Closed-form bounds for a C₂₄H₁₈ hydrocarbon with four hexagons in the Hubbard model

The molecule is C₂₄H₁₈, with the SMILES C=Cc1ccc(C=Cc2ccccc2)c2c1ccc1ccccc12. Its 24 carbons, numbered in that order, have one π orbital each, and the 27 bonds are 1–2–…–14, 15–16–…–24, 3–16, 6–15, 9–14, 15–24 and 19–24. The Hamiltonian is H = −t Σ hᵢⱼ + U Σ nᵢ↑nᵢ↓, where hᵢⱼ = Σσ (c†ᵢσ cⱼσ + h.c.) hops along a bond. Here t = 1 and U = 3, so energies are in units of t.

We bracket E₀, the lowest energy of this finite lattice model with 24 π electrons, from the bond graph and its spectrum. Working figures are rounded, while bounds come from interval arithmetic.

Bounds are rounded outwards (lower ones down, upper ones up), and working figures to the nearest. Gaps and percentages come from the printed bounds.

The graph is bipartite, with the 12 atoms 1, 3, 5, 7, 9, 11, 13, 15, 17, 19, 21 and 23 on one sublattice and 12 on the other, so by Lieb's theorem the ground state has spin 0. Its adjacency matrix A has no zero eigenvalues, and the eigenvalues are ±x, where y = x² solves y¹² − 27y¹¹ + 314y¹⁰ − … + 100 = 0. So x = 2.50116, 2.15610, 2.05162, 1.74010, 1.50220, 1.35988, 1.20677, 1 (twice), 0.85880, 0.64252 and 0.38184. Dropping the repulsion gives E₀ ≥ −2Σx ≥ −32.802.

At half filling the repulsion equals 1.5Σ(nᵢ − 1)². Shared equally among each atom's bonds, it leaves 27 dimers, whose lowest states are singlets at w/2 − √(w²/4 + 4), with w the mean of 3/degree over the two ends.

degrees | bonds | w | energy ≥
1 and 2 | 1 | 9/4 | −1.1697
2 and 2 | 10 | 3/2 | −1.3861
2 and 3 | 11 | 5/4 | −1.4704
3 and 3 | 5 | 1 | −1.5616

These add up to −39.0131, worse than dropping the repulsion. Give each atom all of its repulsion and half of each hop. Its d neighbours act as one orbital with hopping √d/2, so that star's lowest energy is 0.75 − √(0.5625 + d). With one of degree 1, 16 of degree 2 and seven of degree 3, E₀ ≥ −0.5000 − 16×0.8508 − 7×1.1375 = −22.0753.

Langer and Mattis's bound splits H − 18 by spin, into two copies of Tσ + 0.75Σsᵢ(nᵢσ − ½), where Tσ is one spin's hopping and sᵢ = 2nᵢ,−σ − 1 = ±1 is conserved. With s the diagonal matrix of those signs, each is at least −½tr√(A² + 0.5625 − 0.75(As + sA)). Changing sign on one sublattice reverses only the last term, so by concavity it can be dropped:
E₀ ≥ 18 − tr√(A² + 0.5625) ≈ 18 − 2(2.61119 + 2.28282 + 2.18441 + 1.89485 + 1.67902 + 1.55299 + 1.42084 + 2×1.25000 + 1.14019 + 0.98759 + 0.84161) = −20.19102, and the certified bound is E₀ ≥ −20.192.

For upper bounds, let the two spins fill the negative levels of −A with opposite staggered potentials ±Δ. At Δ = 0.9, with ω = √(x² + Δ²), each eigenvalue ±x contributes −x²/ω to the hopping energy and Δ/ω to the total staggered moment.

x | eigenvalues | ω | x²/ω | Δ/ω
2.50116 | 2 | 2.6582 | 2.3534 | 0.3386
2.15610 | 2 | 2.3364 | 1.9897 | 0.3852
2.05162 | 2 | 2.2403 | 1.8788 | 0.4017
1.74010 | 2 | 1.9591 | 1.5456 | 0.4594
1.50220 | 2 | 1.7512 | 1.2886 | 0.5139
1.35988 | 2 | 1.6307 | 1.1340 | 0.5519
1.20677 | 2 | 1.5054 | 0.9674 | 0.5978
1.00000 | 4 | 1.3454 | 0.7433 | 0.6689
0.85880 | 2 | 1.2440 | 0.5929 | 0.7235
0.64252 | 2 | 1.1058 | 0.3733 | 0.8139
0.38184 | 2 | 0.9777 | 0.1491 | 0.9205

The hopping energy is −27.5188, and the moment per atom is m = 0.58702. Each atom's double occupancy is (1 − mᵢ²)/4, and uneven moments only lower the total, so this spin-density wave's repulsion is at most 18(1 − m²) ≈ 11.7973, and E₀ ≤ −15.721. A self-consistent unrestricted determinant reaches −15.780, with |n↑ − n↓| = 0.77 (1), 0.64 (8), 0.63 (7), 0.62 (2), 0.60 (5, 18), 0.59 (4, 10, 14, 17, 20), 0.58 (23), 0.57 (12, 22), 0.56 (11, 13, 21), 0.51 (3), 0.49 (6, 15), 0.48 (16), 0.47 (9, 24) and 0.46 (19) on the atoms in brackets.

The free determinant Φ can also be mixed with Σ(nᵢ↑ − ½)(nᵢ↓ − ½)Φ. Φ's bond orders pᵢⱼ = (sign A)ᵢⱼ run from 0.434 on 2–3 to 0.893 on 1–2. Before rounding, they have Σp⁴ = 4.5478 over all pairs and Σp³ = 6.6617 over bonds. By Wick's theorem the new state has norm² v = (24 + 2×4.5478)/16 = 2.0685, and lies (32.8020 + 2×6.6617)/(4v) = 5.5747 above Φ. This two-state mixture has about −14.8020 + 2.78735 − √(2.78735² + 9v), and gives E₀ ≤ −17.151.

A product of singlets puts the six-electron ground state on the hexagons {3, 4, 5, 6, 15, 16}, {9, 10, 11, 12, 13, 14} and {19, 20, 21, 22, 23, 24} (at most −4.4333 each) and the two-electron one on 1–2, 7–8 and 17–18 (1.5 − √6.25 = −1.0000 each). The other six bonds average to zero, so E₀ ≤ −16.299.

With the two-state mixture, −20.192 ≤ E₀ ≤ −17.151, a gap of 18% of that state's binding energy from separate atoms. Redoing the closed-form constructions at other U, with Δ retuned (to 0, the free determinant, for U ≤ 2), gives:

U | E₀ ≥ | ≤ spin-density wave | ≤ two-state mixture | ≤ product of singlets | gap to the best of these
0.5 | −29.981 | −29.801 | −29.893 | −27.122 | 0.29%
1 | −27.498 | −26.801 | −27.151 | −24.487 | 1.3%
2 | −23.396 | −20.801 | −22.020 | −19.936 | 6.2%
4 | −17.651 | −12.436 | −12.407 | −13.491 | 31%
8 | −11.402 | −6.599 | 6.147 | −7.560 | 51%
16 | −6.404 | −3.355 | 42.806 | −3.919 | 63%